Uncertainty principles compared for a quadratic-plus-sextic potential in three dimensions

(a) A particle in three dimensions has H = −∇² + V with V = r⁶/2 − r²/4 (ħ²/2m = 1). E₀ is its lowest energy. Find which inequalities for the kinetic energy T bound E₀, and how well.
(b) As in (a), with V = r⁶/2 − r²/2.
(c) As in (a), with V = r⁶/2 − 2r².

Bounds are rounded outwards (lower ones down, upper ones up). Gaps and percentages come from the rounded numbers as printed.

(a) The ground state has no node, so work among radial states. Here ∇²ψ = ψ″ + 2ψ′/r, with weight r².

The radial field r^q has divergence (q + 2)r^(q − 1), so Cauchy–Schwarz gives 4T⟨r^(2q)⟩ ≥ (q + 2)²⟨r^(q − 1)⟩². The power means ⟨r^k⟩^(1/k) grow with k.

Hardy, q = −1. T ≥ (1/4)⟨1/r²⟩, so H ≥ U = r⁶/2 − r²/4 + 1/(4r²), and
  r²(U − 7/20) = r⁸/2 − r⁴/4 − 7r²/20 + 1/4 = (1/2)(r⁴ − 1/2)² + (1/4)(r² − 7/10)² + 1/400 ≥ 0
gives E₀ ≥ 7/20 = 0.35.

Coulomb, q = 0. With s = 1/⟨1/r⟩, T ≥ 1/s². But ⟨r²⟩ ≥ s² points the wrong way for −r²/4, so the minimum of s⁶/2 − s²/4 + 1/s², about 1.244, is not shown to be a bound.

Heisenberg, q = 1. With s = √⟨r²⟩, T ≥ 9/(4s²), while ⟨r⁶⟩ ≥ s⁶ and ⟨r²⟩ = s². So ⟨H⟩ ≥ F = s⁶/2 − s²/4 + 9/(4s²), and
  s²(F − 12/5) = s⁸/2 − s⁴/4 − 12s²/5 + 9/4 = (s² − 6/5)²(s⁴/2 + 6s²/5 + 1039/1300) + (361/325)(s² − 189/190)² ≥ 0
gives E₀ ≥ 12/5 = 2.4.

Upper bound. The mean energy of any trial state is at least E₀. The state ψ = e^(−ar²/2) has ⟨rⁿ⁺²⟩/⟨rⁿ⟩ = (n + 3)/(2a), and kinetic energy 3a/2. So ⟨H⟩ = 3a/2 + 105/(16a³) − 3/(8a), which has a minimum near a = 1.87, and a = 2 gives E₀ ≤ 3 + 105/128 − 3/16 = 465/128 < 3.64.

A more flexible state does better. Take ψ = (1 + r²)φ with φ = e^(−21r²/16), so that ψ′/φ = −21r³/8 − 5r/8. Averaging over the normalized φ², ⟨rⁿ⁺²⟩/⟨rⁿ⟩ = 4(n + 3)/21, so ⟨r²⟩ = 4/7, ⟨r⁴⟩ = 80/147, ⟨r⁶⟩ = 320/441, ⟨r⁸⟩ = 1280/1029 and ⟨r¹⁰⟩ = 56320/21609. Then
  norm = ⟨r⁴ + 2r² + 1⟩ = 80/147 + 8/7 + 1 = 395/147
  kinetic = ⟨441r⁶/64 + 105r⁴/32 + 25r²/64⟩ = 5 + 25/14 + 25/112 = 785/112
  potential = ⟨r¹⁰/2 + r⁸ + r⁶/4 − r⁴/2 − r²/4⟩ = 28160/21609 + 1280/1029 + 80/441 − 40/147 − 1/7 = 49993/21609
and E₀ ≤ (785/112 + 49993/21609)/(395/147) < 3.47.

So 2.40 ≤ E₀ ≤ 3.47, a gap of 31% of the zero-point energy (3.50). Numerically (uncertified) E₀ ≈ 3.432. On the same scale the lower bounds 0.35 and 2.40 miss it by 88% and 29%, and the upper bounds 3.64 and 3.47 by 5.9% and 1.1%.

(b) Hardy, q = −1. T ≥ (1/4)⟨1/r²⟩, so H ≥ U = r⁶/2 − r²/2 + 1/(4r²), and
  r²(U − 1/6) = r⁸/2 − r⁴/2 − r²/6 + 1/4 = (1/2)(r⁴ − 3/5)² + (1/10)(r² − 5/6)² + 1/1800 ≥ 0
gives E₀ ≥ 1/6 > 0.16.

Coulomb, q = 0. With s = 1/⟨1/r⟩, T ≥ 1/s². But ⟨r²⟩ ≥ s² points the wrong way for −r²/2, so the minimum of s⁶/2 − s²/2 + 1/s², about 1.000, is not shown to be a bound.

Heisenberg, q = 1. With s = √⟨r²⟩, T ≥ 9/(4s²), while ⟨r⁶⟩ ≥ s⁶ and ⟨r²⟩ = s². So ⟨H⟩ ≥ F = s⁶/2 − s²/2 + 9/(4s²), and
  s²(F − 17/8) = s⁸/2 − s⁴/2 − 17s²/8 + 9/4 = (s² − 7/6)²(s⁴/2 + 7s²/6 + 1037/774) + (625/3096)(s² − 109/75)² ≥ 0
gives E₀ ≥ 17/8 > 2.12.

Upper bound. The state ψ = e^(−ar²/2) has ⟨rⁿ⁺²⟩/⟨rⁿ⟩ = (n + 3)/(2a), and kinetic energy 3a/2. So ⟨H⟩ = 3a/2 + 105/(16a³) − 3/(4a), which has a minimum near a = 1.84, and a = 2 gives E₀ ≤ 3 + 105/128 − 3/8 = 441/128 < 3.45.

A more flexible state does better. Take ψ = (1 + 11r²/8)φ with φ = e^(−11r²/8), so that ψ′/φ = −121r³/32. Averaging over the normalized φ², ⟨rⁿ⁺²⟩/⟨rⁿ⟩ = 2(n + 3)/11, so ⟨r²⟩ = 6/11, ⟨r⁴⟩ = 60/121, ⟨r⁶⟩ = 840/1331, ⟨r⁸⟩ = 15120/14641 and ⟨r¹⁰⟩ = 30240/14641. Then
  norm = ⟨121r⁴/64 + 11r²/4 + 1⟩ = 15/16 + 3/2 + 1 = 55/16
  kinetic = ⟨14641r⁶/1024⟩ = 1155/128
  potential = ⟨121r¹⁰/128 + 11r⁸/8 − 57r⁶/128 − 11r⁴/8 − r²/2⟩ = 945/484 + 1890/1331 − 5985/21296 − 15/22 − 3/11 = 4137/1936
and E₀ ≤ (1155/128 + 4137/1936)/(55/16) < 3.25.

So 2.12 ≤ E₀ ≤ 3.25, a gap of 33% of the zero-point energy (3.40). Numerically (uncertified) E₀ ≈ 3.211. On the same scale the lower bounds 0.16 and 2.12 miss it by 90% and 32%, and the upper bounds 3.45 and 3.25 by 7.0% and 1.1%.

(c) Hardy, q = −1. T ≥ (1/4)⟨1/r²⟩, so H ≥ U = r⁶/2 − 2r² + 1/(4r²), and
  r²(U + 4/3) = r⁸/2 − 2r⁴ + 4r²/3 + 1/4 = r²(r² − 6/5)²(r²/2 + 6/5) + (4/25)(r² − 5/4)² + 2r²/375 ≥ 0
gives E₀ ≥ −4/3 > −1.34.

Coulomb, q = 0. With s = 1/⟨1/r⟩, T ≥ 1/s². But ⟨r²⟩ ≥ s² points the wrong way for −2r², so the minimum of s⁶/2 − 2s² + 1/s², about −0.7326, is not shown to be a bound.

Heisenberg, q = 1. With s = √⟨r²⟩, T ≥ 9/(4s²), while ⟨r⁶⟩ ≥ s⁶ and ⟨r²⟩ = s². So ⟨H⟩ ≥ F = s⁶/2 − 2s² + 9/(4s²), and
  s²(F − 4/25) = s⁸/2 − 2s⁴ − 4s²/25 + 9/4 = s²(s² − 7/5)²(s²/2 + 7/5) + (47/50)(s² − 363/235)² + 837/117500 ≥ 0
gives E₀ ≥ 4/25 = 0.16.

Upper bound. The state ψ = e^(−ar²/2) has ⟨rⁿ⁺²⟩/⟨rⁿ⟩ = (n + 3)/(2a), and kinetic energy 3a/2. So ⟨H⟩ = 3a/2 + 105/(16a³) − 3/a, which has a minimum near a = 1.66, and a = 3/2 gives E₀ ≤ 9/4 + 35/18 − 2 = 79/36 < 2.20.

A more flexible state does better. Take ψ = (1 + 2r²)φ with φ = e^(−5r²/4), so that ψ′/φ = 3r/2 − 5r³. Averaging over the normalized φ², ⟨rⁿ⁺²⟩/⟨rⁿ⟩ = (n + 3)/5, so ⟨r²⟩ = 3/5, ⟨r⁴⟩ = 3/5, ⟨r⁶⟩ = 21/25, ⟨r⁸⟩ = 189/125 and ⟨r¹⁰⟩ = 2079/625. Then
  norm = ⟨4r⁴ + 4r² + 1⟩ = 12/5 + 12/5 + 1 = 29/5
  kinetic = ⟨25r⁶ − 15r⁴ + 9r²/4⟩ = 21 − 9 + 27/20 = 267/20
  potential = ⟨2r¹⁰ + 2r⁸ − 15r⁶/2 − 8r⁴ − 2r²⟩ = 4158/625 + 378/125 − 63/10 − 24/5 − 6/5 = −3279/1250
and E₀ ≤ (267/20 − 3279/1250)/(29/5) = 26817/14500 < 1.85.

So 0.16 ≤ E₀ ≤ 1.85, a gap of 51% of the zero-point energy (3.30). Numerically (uncertified) E₀ ≈ 1.756. On the same scale the lower bounds −1.34 and 0.16 miss it by 94% and 48%, and the upper bounds 2.20 and 1.85 by 13% and 2.8%.